Replacing the long-range repulsion in an eight-dot piece of the triangular lattice by a short-range lower bound

The dots, with one orbital each, lie on a triangular grid:

 1   2       3
   4   5   6   7
     8

The 11 nearest-neighbour bonds are 1–2, 4–5–6–7, 1–4, 2–4, 2–5, 3–6, 3–7, 4–8 and 5–8. The Hamiltonian is H = −t Σ hᵢⱼ + U Σ nᵢ↑nᵢ↓ + Σ Vᵢⱼnᵢnⱼ, where hᵢⱼ = Σσ (c†ᵢσ cⱼσ + h.c.) hops along a bond. Here t = 1 and U = 4, so energies are in units of t. The last sum has each pair of dots once. At r spacings apart, Vᵢⱼ is 1/r rounded to 0.01.

E₀ is the lowest energy of this finite extended Hubbard model with six electrons. How much of the repulsion can a short-range model keep, while staying below it as an operator?

Bounds are rounded outwards (lower ones down, upper ones up), and the uniform repulsion W is rounded down. Errors come from the printed numbers.

Up to one-body terms the repulsion is ½Σᵢⱼ Vᵢⱼnᵢnⱼ, with Vᵢᵢ = U. Its rows are:
dot 1: 4.00, 1.00, 0.33, 1.00, 0.58, 0.38, 0.28, 0.50
dot 2: 1.00, 4.00, 0.50, 1.00, 1.00, 0.58, 0.38, 0.58
dot 3: 0.33, 0.50, 4.00, 0.38, 0.58, 1.00, 1.00, 0.38
dot 4: 1.00, 1.00, 0.38, 4.00, 1.00, 0.50, 0.33, 1.00
dot 5: 0.58, 1.00, 0.58, 1.00, 4.00, 1.00, 0.50, 1.00
dot 6: 0.38, 0.58, 1.00, 0.50, 1.00, 4.00, 1.00, 0.58
dot 7: 0.28, 0.38, 1.00, 0.33, 0.50, 1.00, 4.00, 0.38
dot 8: 0.50, 0.58, 0.38, 1.00, 1.00, 0.58, 0.38, 4.00

Put xᵢ = nᵢ − ρᵢ, with ρ = (0.98, 0.73, 0.73, 0.58, 0.69, 0.57, 0.79, 0.93) rounded from the density of H's numerical ground state, so that Σxᵢ = 0; all eigenvalues below are on such neutral vectors. If V − W is positive semidefinite on them, dropping ½x·(V − W)x can only lower the energy. This is Onsager's argument, and it leaves the repulsion W and a one-body potential. The simpler model's ground state, tried in the full H, also gives an upper bound. A uniform on-site W can be as large as V's least eigenvalue, 2.656, whose charge pattern is (0.25, −0.36, 0.12, −0.19, 0.68, −0.49, 0.16, −0.17). With W = 2.65, the dropped term's mean in H's numerical ground state is spread over V's eigenvectors as follows.

eigenvalue v | ⟨x²⟩ along it | ½(v − 2.65)⟨x²⟩
2.656 | 0.4755 | 0.001
2.808 | 0.4225 | 0.033
2.929 | 0.4613 | 0.064
3.001 | 0.4871 | 0.085
3.282 | 0.4376 | 0.138
3.751 | 0.2109 | 0.116
4.888 | 0.0595 | 0.067

A small semidefinite program then chooses, for each of two ranges, a W that is positive semidefinite on neutral vectors and makes that mean nearly least, and V − W ⪰ 0 is checked exactly after rounding. The table has each entry where some W isn't 0.

dot or pair | V | W on-site | W up to one bond
1 | 4.00 | 2.89 | 3.55
2 | 4.00 | 2.76 | 3.39
3 | 4.00 | 2.97 | 3.51
4 | 4.00 | 2.71 | 3.47
5 | 4.00 | 2.37 | 3.11
6 | 4.00 | 2.73 | 3.37
7 | 4.00 | 2.97 | 3.80
8 | 4.00 | 2.98 | 3.23
1–2 | 1.00 | 0 | 0.55
1–4 | 1.00 | 0 | 0.55
2–4 | 1.00 | 0 | 0.47
2–5 | 1.00 | 0 | 0.28
3–6 | 1.00 | 0 | 0.52
3–7 | 1.00 | 0 | 0.72
4–5 | 1.00 | 0 | 0.32
4–8 | 1.00 | 0 | 0.39
5–6 | 1.00 | 0 | 0.28
5–8 | 1.00 | 0 | 0.23
6–7 | 1.00 | 0 | 0.66

Each interacting model's energy is certified by Cholesky factorization in every spin sector, in about 0.7 s. The best determinant found, which breaks spin symmetry with |n↑ − n↓| up to 0.62, gives 1.559, which is 0.784 above the last row's upper bound. Errors are measured from that bound, as shares of this correlation energy.

W | largest eigenvalue of V − W | dropped term's mean in H's state | Σ⟨nᵢ↑nᵢ↓⟩ in the simpler model | E₀ ≥ | E₀ ≤ | lower bound's error
none (Hartree) | 4.89 | 3.890 | 1.13 | −3.990 | 1.905 | 608%
uniform on-site | 2.24 | 0.504 | 0.65 | 0.247 | 0.798 | 67%
on-site | 2.03 | 0.327 | 0.62 | 0.432 | 0.791 | 44%
up to one bond | 0.29 | 0.081 | 0.61 | 0.692 | 0.776 | 11%
all of V | 0.00 | 0.000 | 0.60 | 0.774 | 0.775 | –

Cutting V off in the fluctuations x, while keeping the one-body potential, isn't safe. Taking U alone or U and the bonds' Vᵢⱼ as W leaves least eigenvalues of −1.34 and −1.35 in V − W, and gives energies of about 1.926 and 0.815, both above E₀.